20 spin-polarized electrons on Haldane's sphere at 2l = 40 with gate-screened repulsion in the n = 1 level

N = 20 spin-polarized electrons share the 41 orbitals of one Landau level on a sphere, a finite shell with l = 20. That is one flux quantum above the value 2l = (9/4) N − 6 of Jain's ν = 4/9 state. With n_m the number of pairs of angular momentum 2l − m (m odd), and Haldane's pseudopotentials V_m as coefficients,
H = 0.1439 n₁ + 0.0908 n₃ + 0.038 n₅ + 0.0221 n₇ + 0.015 n₉ + 0.0112 n₁₁ + 0.0089 n₁₃ + 0.0074 n₁₅ + 0.0063 n₁₇ + 0.0055 n₁₉ + 0.005 n₂₁ + 0.0045 n₂₃ + 0.0042 n₂₅ + 0.0039 n₂₇ + 0.0037 n₂₉ + 0.0036 n₃₁ + 0.0034 n₃₃ + 0.0033 n₃₅ + 0.0033 n₃₇ + 0.0033 n₃₉.
These are the rounded values for 1/r − 1/√(r² + 4) (in units of e²/εℓ) in the n = 1 Landau level, with r the chord in magnetic lengths ℓ and radius √19. There is no neutralizing background. Bound the ground-state energy E.

Bounds are rounded outwards (lower ones down, upper ones up), and the certificate's constant down. Gaps come from the printed numbers.

The 20 numbers n_m ≥ 0 sum to 190. Spread evenly over the pair states they give 6.076, the mean energy of all 2.7×10¹¹ states. The occupations 11000000011111111110000000000011111111000 of the L_z orbitals give E ≤ 5.335. An unrestricted determinant (0.7 s) gives E ≤ 5.305. Gaps to the best upper bound are given as shares of the 0.771 gained below that mean.

Minimizing ⟨H⟩ over mean n_m, under conditions that every state obeys, bounds E from below. The rank-k density multipole has the square G_k = 20 + 2 Σ R_k(m) n_m ≥ 0, where the 6j symbol in R_k(m) = 41(−1)^m{20 20 40−m; 20 20 k} makes it a polynomial in x = (40 − m)(41 − m)/840 − 1: R₁ = x, R₂ = (840 x² + x − 280)/559.
With G₁ alone, the minimum 1.843 has n₁₁ ≈ 66.32 and n₁₃ ≈ 123.68, where R₁ ≈ 0.036, −0.100 and G₁ = 0. Dually, with rounded multipliers, every V_m ≥ 0.0105 + 0.0169 R₁, and Σ R_k n_m ≥ −10, so E ≥ 190·0.0105 − 10·0.0169 ≥ 1.826.
With G₁ and G₂ alone, the minimum 2.792 has n₇ ≈ 68.94, n₉ ≈ 74.36 and n₃₉ ≈ 46.71, where R₂ ≈ −0.331, −0.451, 0.993 and G₁ = G₂ = 0. Dually, again with rounded multipliers, every V_m ≥ 0.0173 + 0.0319 R₁ + 0.0179 R₂, so E ≥ 190·0.0173 − 10·0.0498 ≥ 2.789.
With G₁, …, G₃ alone, the minimum 3.907 has n₅ ≈ 83.54, n₇ ≈ 13.52, n₂₁ ≈ 31.44 and n₂₃ ≈ 61.50, where R₃ ≈ −0.439, −0.413, 0.413, 0.314 and G₁ = G₂ = G₃ = 0.
With G₁, …, G₄ alone, the minimum 4.554 has n₁ ≈ 8.24, n₅ ≈ 72.81, n₁₇ ≈ 56.20, n₁₉ ≈ 33.65 and n₃₉ ≈ 19.10, where R₄ ≈ 0, −0.300, −0.001, −0.202, 0.976 and G₁ = G₂ = G₃ = G₄ = 0.
Each row gives the bound, and the multipole that its minimum violates most, both from unrounded n_m.
conditions | E ≥ | gap | worst multipole | time
G_k, k ≤ 1 | 1.843 | 449% | G₂ = −166 | 1 ms
G_k, k ≤ 2 | 2.792 | 326% | G₃ = −168 | 1 ms
G_k, k ≤ 3 | 3.907 | 181% | G₄ = −105 | 2 ms
G_k, k ≤ 4 | 4.554 | 97% | G₅ = −61 | 3 ms
G_k, k ≤ 5 | 4.689 | 80% | G₉ = −49 | 4 ms
G_k, k ≤ 6 | 4.689 | 80% | G₉ = −49 | 4 ms
G_k, k ≤ 8 | 4.692 | 80% | G₉ = −69 | 5 ms
G_k, k ≤ 10 | 4.717 | 76% | G₁₁ = −55 | 9 ms
G_k, k ≤ 12 | 4.727 | 75% | G₁₈ = −39 | 10 ms
G_k, k ≤ 16 | 4.727 | 75% | G₁₈ = −39 | 30 ms
G_k, k ≤ 20 | 4.766 | 70% | G₃₄ = −8.7 | 60 ms
G_k, k ≤ 28 | 4.769 | 70% | G₃₄ = −3.9 | 0.1 s
G_k, k ≤ 40 | 4.773 | 69% | all ≥ 0 | 0.2 s
Onsager's choice, subtracting the potential's own multipole expansion, gives 2.977 (gap 302%).

A rounded certificate for the full linear program subtracts
0.03729 G₁ + 0.03389 G₂ + 0.02003 G₃ + 0.0066 G₄ + 0.00229 G₇ + 0.00419 G₈ + 0.00444 G₉ + 0.00256 G₁₀ + 0.00052 G₁₁ + 0.00011 G₁₆ + 0.00176 G₁₇ + 0.00325 G₁₈ + 0.00261 G₁₉ + 0.00177 G₂₀ + 0.0003 G₂₄ + 0.0011 G₃₄
from H, leaving the constant −2.454200 and pair energies ≥ 0.038027. So E ≥ 190·0.038027 − 2.454200 ≥ 4.770. The best trial state's excess of 0.535 over that sits, by unrounded values, in G₃ (16%), G₂ (16%), G₉ (9%), G₈ (8%), G₄ (8%) and G₁ (7%), with the other 36% in smaller terms. The unrounded certificate, which isn't printed, proves the stronger 4.773.

For cubic O, O†O + OO† has no three-body part, so it constrains the n_m too. Its positivity for O = a†a†a† (T1: 55 blocks up to 7×7, 0.1 s) gives 4.958 (gap 45%). Adding O = a†a†a (T2: 59 blocks up to 20×20, 0.4 s) gives 5.065 (gap 31%). In all, 5.065 ≤ E ≤ 5.305, with the lower bound from the run with T2, whose own certificate isn't printed.

The mean n_m for m ≤ 19 at each optimum, and the structure factor from all the unrounded n_m (uncertified):
m | x | spread evenly | linear program | + T1, T2 | best trial
1 | 0.86 | 18.30 | 13.35 | 12.48 | 14.10
3 | 0.67 | 17.38 | 0.71 | 10.79 | 13.39
5 | 0.50 | 16.45 | 43.57 | 26.48 | 18.59
7 | 0.34 | 15.52 | 13.45 | 18.86 | 19.78
9 | 0.18 | 14.60 | 17.10 | 14.83 | 17.05
11 | 0.04 | 13.67 | 8.76 | 11.47 | 13.95
13 | −0.10 | 12.74 | 0 | 9.80 | 11.26
15 | −0.23 | 11.82 | 11.28 | 10.48 | 9.64
17 | −0.34 | 10.89 | 11.72 | 11.80 | 9.52
19 | −0.45 | 9.96 | 23.11 | 11.85 | 9.81
G_k/20 for k = 1, …, 12, linear program: 0, 0, 0, 0, 0.59, 3.49, 0, 0, 0, 0, 0, 1.27.
+ T1, T2: 0.0005, 0.03, 0.09, 0.19, 1.05, 1.58, 0.62, 0.41, 0.36, 0.45, 0.64, 0.88.
Best trial: 0.05, 0.13, 0.22, 0.30, 1.42, 0.71, 0.48, 0.53, 0.55, 0.63, 0.65, 0.70.

Adding ⟨H⟩ ≤ 5.305 and extremizing each quantity proves that every ground state has 6.69 ≤ ⟨n₁⟩ ≤ 17.85, 6.75 ≤ ⟨n₃⟩ ≤ 27.56, 1.03 ≤ ⟨G₅⟩ ≤ 44.78 and G₁ ≤ 6.83. As L(L + 1) = 420 G₁, its angular momentum is L ≤ 53, out of a possible 210.